A two-dimensional exciton moving across a magnetic field

An electron and a hole with mass ratio m_h/m_e = 4 have pseudomomentum K = 3 across a field B = 1, which puts their guiding centres K/B = 3 apart. In units with reduced mass and Coulomb coupling 1, their relative motion has H = ½(p + A)² + 0.08(x − 3)² + 0.08y² − 1/r, with A = (−0.3y, 0.3x). Enclose E, the lowest level, in the 2D continuum.

Bounds, including intermediate ones, are rounded outwards (lower ones down, upper ones up), and each ε up to which W ≥ 0 is proved is rounded down. Gaps and percentages come from the printed numbers.

Expanded, H = H₀ − 1/r with H₀ = ½p² + 0.125r² − 0.48x + 0.3L_z + 0.72. Its normal modes have Ω⁴ − 0.68Ω² + 0.0256 = 0, or Ω = 0.2 and 0.8. So its spectrum starts at E₀ = 0.5.

By the diamagnetic inequality, 0.495(p + A)² − 1/r ≥ −2/0.99. The rest of H is at least 0.040, so E ≥ −1.981. Giving 0.245p² to the attraction puts its level n = 1/2 at −2/0.49. Then H₀ − 0.245p² has Ω⁴ − 0.435Ω² + 0.001406 = 0, or Ω = 0.05707 and 0.6571; and a classical minimum of −0.8467, so it's at least −0.490. Together, E ≥ −4.572. From above, the trial function e^(−λr) with n, m = 1/2, 0 has ⟨H⟩ = 0.5λ² − 2λ + 0.72 + 0.1875/λ², and λ = 2 gives E ≤ −1.233.

To prove E ≥ ε, show that H − ε has no negative eigenvalue. For a share t of the kinetic energy, write H − ε = [t(p² + λ²)/2 − 1/r] + W. The bracket is diagonal in the Sturmians, which are Coulomb functions with the common exponent λ and ⟨1/r⟩ = 1. Its entries are tλn − 1, with n = radial nodes + |m| + ½, so only the first few are negative. If W ≥ 0, then W ≥ WP(PWP)⁻¹PW for any projector P (Aronszajn), and with P on a few Sturmians that leaves a finite matrix. For one function φ, with w = ⟨s, Wφ⟩ on each Sturmian s, the determinant changes sign, so that one negative eigenvalue is lifted, if ⟨φ, Wφ⟩ + Σw²/(tλn − 1) < 0. Sturmians left out of a table have w = 0.

Take t = 0.44, λ = 2.2 and ε = −1.319. Then H₀ − 0.22p² has Ω⁴ − 0.46Ω² + 0.0025 = 0, or Ω = 0.074166 and 0.67417; and a classical minimum of −0.57024, so it's at least −0.19608. That is at least ε + tλ²/2 = −0.2542, so W ≥ 0. For the single Sturmian φ with n, m = 1/2, 0, which L_z annihilates,
  Wφ = [0.616/r − 0.381 + 0.125r² − 0.48x]φ.
The table has each operator's element between s and φ at λ = 1. By scaling, w is their sum with the weights −0.381/2.2 ≈ −0.17318, 0.125/2.2³ ≈ 0.011739 and −0.48/2.2² ≈ −0.099174, plus 0.616 for s = φ.
s (n, m) | overlap | r² | x | w | tλn − 1 | w²/(tλn − 1)
1/2, 0 | 1/2 | 3/4 | 0 | 0.5382 | −0.516 | −0.5614
3/2, 0 | −1/2 | −9/4 | 0 | 0.06018 | 0.452 | 0.008012
3/2, 1 | 0 | 0 | 3√2/8 | −0.05259 | 0.452 | 0.006119
3/2, −1 | 0 | 0 | 3√2/8 | −0.05259 | 0.452 | 0.006119
5/2, 0 | 0 | 9/4 | 0 | 0.02641 | 1.42 | 4.9e-4
5/2, 1 | 0 | 0 | −√6/8 | 0.03037 | 1.42 | 6.5e-4
5/2, −1 | 0 | 0 | −√6/8 | 0.03037 | 1.42 | 6.5e-4
7/2, 0 | 0 | −3/4 | 0 | −0.008804 | 2.388 | 3.2e-5
The last column and ⟨φ, Wφ⟩ = 0.5382 add up to −0.0011 < 0. That lifts the bracket's only negative entry, so E ≥ −1.319.

Now P takes all Sturmians with n ≤ N. The upper bound is Rayleigh–Ritz's in the same shells, with its own λ, and both are checked in interval arithmetic.
N | functions | λ | t | lower | upper | gap/binding | seconds, given λ
1/2 | 1 | 2.1 | 0.45 | −1.309 | −1.233 | 0.043 | 0.01
3/2 | 4 | 1.8 | 0.48 | −1.2534 | −1.25057 | 0.0016 | 0.01
5/2 | 9 | 2.5 | 0.39 | −1.25187 | −1.25130 | 3.3e-4 | 0.01
9/2 | 25 | 2.5 | 0.39 | −1.2514785 | −1.2514741 | 2.5e-6 | 0.02
13/2 | 49 | 2.5 | 0.39 | −1.251475968 | −1.251475907 | 3.5e-8 | 0.02
The binding energy obeys 1.751475907 ≤ E₀ − E ≤ 1.751475968, and relative gaps use its lower end. The earlier lower bounds fall short of the best upper one by 42% (diamagnetic inequality), 190% (shared kinetic energy) and 3.9% (one-function projection).

Perturbation theory from −2 adds 0.766875 at first order, and −0.002426 (|m| = 0) and −0.0189 (|m| = 1) at second order. Its total, −1.25445, is below the best lower bound by 0.17% of the binding energy.

At N = 5/2 and λ = 2.5, a small t leaves more Sturmians with tλn < 1, and a large t makes W ≥ 0 fail sooner:
t | 1/(tλ) | W ≥ 0 is proved up to ε = | lower
0.04 | 10.0 | 0.347 | none found
0.1 | 4.00 | 0.113 | none found
0.2 | 2.00 | −0.296 | −1.2534
0.39 | 1.03 | −1.233 | −1.25187
0.51 | 0.784 | −2.261 | −2.27

The best Ritz function's moments (uncertified), with the first trial's in brackets, are ⟨1/r⟩ ≈ 4.02 (4.00), ⟨x²⟩ ≈ 0.192 (0.188), ⟨y²⟩ ≈ 0.177 (0.188), ⟨x⟩ ≈ 0.0705 (0) and ⟨L_z⟩ ≈ −0.00206 (0). The weights of abs(m) = 0, 1 and 2 are 0.9926, 0.0073 and 1.0e-4.

Varying m_h/m_e, which leaves E₀ the same:
m_h/m_e | binding at least | at most
1.25 | 1.3843 | 1.3844
2 | 1.4873 | 1.4874
4 | 1.7514 | 1.7515
5 | 1.8423 | 1.8424

The lowest level of H + gx is concave in g, and its slope is the mean ⟨x⟩. So the chords between lower bounds at ±g and E ≤ −1.251475907 enclose that mean.
g | lower at g | lower at −g | mean ≥ | ≤
0.1 | −1.245247871 | −1.259419120 | 0.062 | 0.080
0.01 | −1.250779045 | −1.252189967 | 0.0696 | 0.0715
0.001 | −1.251405510 | −1.251546596 | 0.07039 | 0.07069
The exciton's velocity is dE/dK = 0.16·(3 − ⟨x⟩), so 0.468689 ≤ dE/dK ≤ 0.468738, against 0.48 without the field.